Density-matrix bounds for FOO as O1–O2–F bends, (7e, 6o)

The model geometry is Cs, with these bond lengths in Å: O1–O2 1.18; O2–F 1.59. Angle: F–O2–O1 111°. From there the angle O1–O2–F is set to θ = 90°, 105°, 120°, 135°, 150°, 165° and 180°. At each point H is the Coulomb Hamiltonian of 7 electrons in the 6 natural orbitals of a ²A″ CASSCF/cc-pVDZ solution, with 9 inner orbitals (8 a′, 1 a″) kept full. The orbitals are instead those of ²A′ at 180°. This finite model is defined by its integrals in double precision, and its lower bounds say nothing about the continuum.

Orbitals at 105° (Cs labels; main atomic weights):
1 (a″): π(O1–O2); O2 2p 69%, O1 2p 30%
2 (a′): σ(O1–O2); O2 2p 49%, O1 2p 48%
3 (a′): σ(O2–F); F 2p 57%, O2 2p 37%
4 (a″): π*(O1–O2); O1 2p 70%, O2 2p 30%
5 (a′): σ*(O2–F); O2 2p 46%, F 2p 40%
6 (a′): σ*(O1–O2); O1 2p 40%, O2 2p 33%

E(θ) is H's lowest doublet eigenvalue, in millihartree (mEh) from −248.889 hartree. The correlation energy will mean its depth below Φ, the high-spin determinant of these orbitals with most weight in that state. How do the lower bounds hold up along this path, and what do they prove about its shape?

Energy bounds are rounded outwards (lower ones down, upper ones up). The gaps and percentages that follow come from the printed numbers.

⟨H⟩ is linear in the one- and two-electron density matrices (the moments), so its minimum under conditions that every state obeys is a lower bound, here certified in interval arithmetic. The minimizing moments are called the optimum. With annihilators a, occupations n = a†a and their total N, ⟨B†B⟩ ≥ 0 for any linear combination B of monomials aa (D), a†a† (Q) or a†a (G). For aaa (T1) or a†aa (T2), the three-electron terms cancel in ⟨B†B + BB†⟩ ≥ 0. With S_z = S = 1/2, the sum rules are ⟨X(N↑ − 4)⟩ = ⟨X(N↓ − 3)⟩ = ⟨XS₊⟩ = 0 for X = 1 or a†a.

Full CI gives the trial state Ψ, which is numerically exact, so the gaps below are the lower bounds' own slack.
θ | state | natural occupations | weight of Φ | correlation energy | E ≤
90° | ²A″ | 1.98 1.97 1.81 1.01 0.19 0.03 | 0.88 | 138 | −114.281
105° | ²A″ | 1.98 1.97 1.81 1.01 0.19 0.03 | 0.88 | 136 | −135.999
120° | ²A″ | 1.98 1.97 1.79 1.01 0.21 0.03 | 0.87 | 139 | −131.792
135° | ²A″ | 1.98 1.97 1.75 1.02 0.26 0.03 | 0.85 | 147 | −113.133
150° | ²A″ | 1.98 1.97 1.64 1.02 0.36 0.03 | 0.79 | 166 | −86.838
165° | ²A″ | 1.98 1.97 1.41 1.02 0.59 0.03 | 0.64 | 211 | −61.526
180° | ²A′ | 1.97 1.97 1.89 1.00 0.14 0.03 | 0.92 | 123 | −62.660

Lower bounds, with each gap as a share of the correlation energy:
θ | DQ | DQG | DQG+T1 | DQG+T1+T2
90° | −428 (227%) | −119.63 (3.9%) | −115.961 (1.2%) | −114.554 (0.20%)
105° | −423 (211%) | −140.83 (3.6%) | −137.561 (1.1%) | −136.244 (0.18%)
120° | −405 (197%) | −136.32 (3.3%) | −133.339 (1.1%) | −131.994 (0.15%)
135° | −387 (186%) | −117.69 (3.1%) | −114.810 (1.1%) | −113.304 (0.12%)
150° | −385 (180%) | −92.03 (3.1%) | −89.08 (1.4%) | −87.113 (0.17%)
165° | −408 (164%) | −69.21 (3.6%) | −65.07 (1.7%) | −62.133 (0.29%)
180° | −414 (286%) | −68.94 (5.1%) | −66.09 (2.8%) | −63.062 (0.33%)
mean seconds | 0.08 | 0.1 | 0.3 | 1.8

Next is the DQG optimum, uncertified. An eigenvalue is the least value of a condition's mean square over B with coefficients of norm 1 (– if above −10⁻⁵). At 165° another doublet is so close that the optimum may resemble a mixture of states.
θ | DQG gap | largest difference from Ψ's occupations | T1 eigenvalue | T2 eigenvalue | gap closed by T1
90° | 5.349 | 0.012 | −0.0071 | −0.012 | 69%
105° | 4.831 | 0.0097 | −0.0070 | −0.012 | 68%
120° | 4.528 | 0.0099 | −0.0076 | −0.013 | 66%
135° | 4.557 | 0.014 | −0.0087 | −0.014 | 63%
150° | 5.192 | 0.028 | −0.0087 | −0.014 | 57%
165° | 7.684 | 0.19 | −0.012 | −0.013 | 54%
180° | 6.28 | 0.024 | −0.0065 | −0.0091 | 45%

At 105°, Ψ has the leading weights |222100⟩ 0.882, |220120⟩ 0.090, |112201⟩ 0.012 (digits are occupations of that point's natural orbitals, in order). The DQG optimum violates T2, for example on orbitals 1 [π(O1–O2)], 3 [σ(O2–F)], 4 [π*(O1–O2)] and 5 [σ*(O2–F)]. Take B₁ = a†₃↑a₄↑a₁↓ and B₂ = a†₅↓a₄↓a₁↓ (braces are anticommutators).
rounded mean of | Ψ | DQG
{B₁†, B₁} = n₁↓(1−n₃↑)n₄↑ + (1−n₁↓)n₃↑(1−n₄↑) = n₃↑ − n₁↓n₃↑ + n₁↓n₄↑ − n₃↑n₄↑ | 0.092 | 0.092
{B₂†, B₂} = n₁↓n₄↓(1−n₅↓) + (1−n₁↓)(1−n₄↓)n₅↓ | 0.004 | −0.001
{B₁†, B₂} = [n₁↓ + (1−n₁↓)]a†₄↑a†₅↓a₄↓a₃↑ = a†₄↑a†₅↓a₄↓a₃↑ | −0.016 | −0.020
The last column's −0.001 for B₂ is already impossible, and the cross term makes it worse. For B = B₁ + 3B₂, ⟨B†B + BB†⟩ = 0.092 − 9×0.001 − 6×0.020 = −0.037, against 0.032 in Ψ. Alone, this 2×2 block gives E ≥ −140.70, closing 2.7% of the gap.

That optimum also violates T1, for example on orbitals 1 [π(O1–O2)], 3 [σ(O2–F)] and 4 [π*(O1–O2)]. For B = a₄↓a₃↓a₁↓, {B†, B} = n₁↓n₃↓n₄↓ + (1−n₁↓)(1−n₃↓)(1−n₄↓) = 1 − n₁↓ − n₃↓ − n₄↓ + n₁↓n₃↓ + n₁↓n₄↓ + n₃↓n₄↓ has the rounded mean 0.000 in Ψ, but −0.004 in that optimum. Alone, this inequality gives E ≥ −140.76, closing 1.4% of the gap.

At 165°, where the DQG gap is largest in mEh, Ψ has the leading weights |222100⟩ 0.641, |220120⟩ 0.243, |221110⟩ 0.089. The DQG optimum violates T1, for example on orbitals 2 [σ(O1–O2)], 3 [mixed], 5 [in-plane π*(O1–O2)] and 6 [σ*(O1–O2)]. Take B₁ = a₅↑a₃↓a₂↑ and B₂ = a₆↑a₃↓a₂↑.
rounded mean of | Ψ | DQG
{B₁†, B₁} = n₂↑n₃↓n₅↑ + (1−n₂↑)(1−n₃↓)(1−n₅↑) = 1 − n₂↑ − n₃↓ − n₅↑ + n₂↑n₃↓ + n₂↑n₅↑ + n₃↓n₅↑ | 0.015 | 0.160
{B₂†, B₂} = n₂↑n₃↓n₆↑ + (1−n₂↑)(1−n₃↓)(1−n₆↑) | 0.001 | −0.001
{B₁†, B₂} = [n₂↑n₃↓ − (1−n₂↑)(1−n₃↓)]a†₅↑a₆↑ = −(1 − n₂↑ − n₃↓)a†₅↑a₆↑ | 0.000 | 0.023
The last column's −0.001 for B₂ is already impossible, and the cross term makes it worse. For B = B₁ − 5B₂, ⟨B†B + BB†⟩ = 0.160 − 25×0.001 − 10×0.023 = −0.095, against 0.040 in Ψ. Alone, this 2×2 block gives E ≥ −69.14, closing 0.9% of the gap.

That optimum also violates T2, for example on orbitals 1 [π(O1–O2)], 4 [π*(O1–O2)] and 5 [in-plane π*(O1–O2)]. For B = a†₅↑a₄↓a₁↓, {B†, B} = n₁↓n₄↓(1−n₅↑) + (1−n₁↓)(1−n₄↓)n₅↑ = n₅↑ + n₁↓n₄↓ − n₁↓n₅↑ − n₄↓n₅↑ has the rounded mean 0.000 in Ψ, but −0.003 in that optimum. Alone, this inequality gains next to nothing.

At 180°, Ψ has the leading weights |222100⟩ 0.915, |220120⟩ 0.045, |211111⟩ 0.016. The DQG optimum violates T1, for example on orbitals 1 [π*(O1–O2)], 2 [σ(O1–O2)] and 4 [F 2p]. For B = a₄↓a₂↓a₁↓, {B†, B} = n₁↓n₂↓n₄↓ + (1−n₁↓)(1−n₂↓)(1−n₄↓) = 1 − n₁↓ − n₂↓ − n₄↓ + n₁↓n₂↓ + n₁↓n₄↓ + n₂↓n₄↓ has the rounded mean 0.000 in Ψ, but −0.002 in that optimum. Alone, this inequality, the better of two tried, gives E ≥ −68.89, closing 0.8% of the gap.

One point's lower bound and another's upper bound enclose E(180°) − E(105°), which the trial energies put at 73.339.
conditions | at least | at most | width over that
DQG | −68.94 − (−135.999) = 67.059 | −62.660 − (−140.83) = 78.17 | 15%
DQG+T1 | −66.09 − (−135.999) = 69.909 | −62.660 − (−137.561) = 74.901 | 6.8%
DQG+T1+T2 | −63.062 − (−135.999) = 72.937 | −62.660 − (−136.244) = 73.584 | 0.88%
DQG+T1 proves that 105° is the lowest of these points in this orbital space, whereas DQG cannot rule out 120°.